Closed-form bounds for a C₂₄H₁₆ hydrocarbon with five hexagons in the Hubbard model

The molecule is C₂₄H₁₆, with the SMILES c1ccc(-c2cc3ccccc3c3c2ccc2ccccc23)cc1. Its 24 carbons, numbered in that order, have one π orbital each, and the 28 bonds are 1–2–…–22, 23–24, 1–24, 4–23, 5–14, 7–12, 13–22 and 17–22. The Hamiltonian is H = −t Σ hᵢⱼ + U Σ nᵢ↑nᵢ↓, where hᵢⱼ = Σσ (c†ᵢσ cⱼσ + h.c.) hops along a bond. Here t = 1 and U = 3, so energies are in units of t.

We bracket E₀, the lowest energy of this finite lattice model with 24 π electrons, from the bond graph and its spectrum. Working figures are rounded, while bounds come from interval arithmetic.

Bounds are rounded outwards (lower ones down, upper ones up), and working figures to the nearest. Gaps and percentages come from the printed bounds.

The graph is bipartite, with the 12 atoms 1, 3, 5, 7, 9, 11, 13, 15, 17, 19, 21 and 23 on one sublattice and 12 on the other, so by Lieb's theorem the ground state has spin 0. Its adjacency matrix A has no zero eigenvalues, and the eigenvalues are ±x, where y = x² solves y¹² − 28y¹¹ + 338y¹⁰ − … + 256 = 0. So x = 2.54963, 2.18826, 2.09467, 1.76024, 1.47730, 1.41421, 1.18896, 1 (three times), 0.58530 and 0.53496. Dropping the repulsion gives E₀ ≥ −2Σx ≥ −33.588.

Langer and Mattis's bound splits H − 18 by spin, into two copies of Tσ + 0.75Σsᵢ(nᵢσ − ½), where Tσ is one spin's hopping and sᵢ = 2nᵢ,−σ − 1 = ±1 is conserved. With s the diagonal matrix of those signs, each is at least −½tr√(A² + 0.5625 − 0.75(As + sA)). Changing sign on one sublattice reverses only the last term, so by concavity it can be dropped:
E₀ ≥ 18 − tr√(A² + 0.5625) ≈ 18 − 2(2.6577 + 2.3132 + 2.2249 + 1.9134 + 1.6568 + 1.6008 + 1.4057 + 3×1.2500 + 0.9514 + 0.9212) = −20.7902, and the certified bound is E₀ ≥ −20.791.

Counting closed walks avoids the eigenvalues. From tr A² = 56, Jensen's inequality gives E₀ ≥ 18 − 24√(7/3 + 0.5625) ≥ −22.842. The graph has 28 bonds, 40 two-bond paths, 59 three-bond paths, eight three-armed stars and five 6-cycles, so tr A⁴ = 2×28 + 4×40 = 216 and tr A⁶ = 2×28 + 12×40 + 6×59 + 12×8 + 12×5 = 1046. The Gauss rule with these moments of y = x² has nodes at the roots of 128y² − 813y + 745, 1.1105 and 5.2410, with weights 16.8950 and 7.1050. It can only overestimate √(y + 0.5625), whose fourth derivative is negative, so E₀ ≥ −20.970, which recovers 91% of the 2.051 that Jensen lost.

For upper bounds, let the two spins fill the negative levels of −A with opposite staggered potentials ±Δ. At Δ = 0.8, with ω = √(x² + Δ²), each eigenvalue ±x contributes −x²/ω to the hopping energy and Δ/ω to the total staggered moment.

x | eigenvalues | ω | x²/ω | Δ/ω
2.54963 | 2 | 2.67219 | 2.43269 | 0.29938
2.18826 | 2 | 2.32991 | 2.05522 | 0.34336
2.09467 | 2 | 2.24224 | 1.95681 | 0.35679
1.76024 | 2 | 1.93351 | 1.60250 | 0.41376
1.47730 | 2 | 1.68000 | 1.29906 | 0.47619
1.41421 | 2 | 1.62480 | 1.23091 | 0.49237
1.18896 | 2 | 1.43305 | 0.98645 | 0.55825
1.00000 | 6 | 1.28062 | 0.78087 | 0.62470
0.58530 | 2 | 0.99125 | 0.34560 | 0.80706
0.53496 | 2 | 0.96238 | 0.29737 | 0.83127

The hopping energy is −29.09844, and the moment per atom is m = 0.537711. Each atom's double occupancy is (1 − mᵢ²)/4, and uneven moments only lower the total, so this spin-density wave's repulsion is at most 18(1 − m²) ≈ 12.79560, and E₀ ≤ −16.302. A self-consistent unrestricted determinant reaches −16.335, with |n↑ − n↓| = 0.62 (6), 0.59 (8, 15, 16, 18), 0.58 (3, 11, 21, 23), 0.57 (1, 9, 10, 20), 0.56 (2, 19, 24), 0.51 (5), 0.49 (13), 0.48 (4), 0.47 (12, 14, 22) and 0.46 (7, 17) on the atoms in brackets.

The free determinant Φ can also be mixed with Σ(nᵢ↑ − ½)(nᵢ↓ − ½)Φ. Φ's bond orders pᵢⱼ = (sign A)ᵢⱼ run from 0.384 on 4–5 to 0.757 on 15–16. Before rounding, they have Σp⁴ = 4.191 over all pairs and Σp³ = 6.429 over bonds. By Wick's theorem the new state has norm² v = (24 + 2×4.191)/16 = 2.024, and lies (33.587 + 2×6.429)/(4v) = 5.737 above Φ. This two-state mixture has about −15.587 + 2.8685 − √(2.8685² + 9v), and gives E₀ ≤ −17.860.

A product of singlets puts the six-electron ground state on the hexagons {1, 2, 3, 4, 23, 24}, {5, 6, 7, 12, 13, 14} and {17, 18, 19, 20, 21, 22} (at most −4.4333 each) and the two-electron one on 8–9, 10–11 and 15–16 (1.5 − √6.25 = −1.0000 each). The other seven bonds average to zero, so E₀ ≤ −16.299.

With the two-state mixture, −20.791 ≤ E₀ ≤ −17.860, a gap of 16% of that state's binding energy from separate atoms. The ground state is also a trial state at any other U′, with energy E₀ + (U′ − 3)D, where D = Σ⟨nᵢ↑nᵢ↓⟩. Langer and Mattis's bound is −30.754 at U′ = 0.5 and −12.349 at U′ = 7.5, so (−12.349 + 17.860)/4.5 ≤ D ≤ (−17.860 + 30.754)/2.5. The mean double occupancy D/24 therefore lies between 0.051 and 0.215.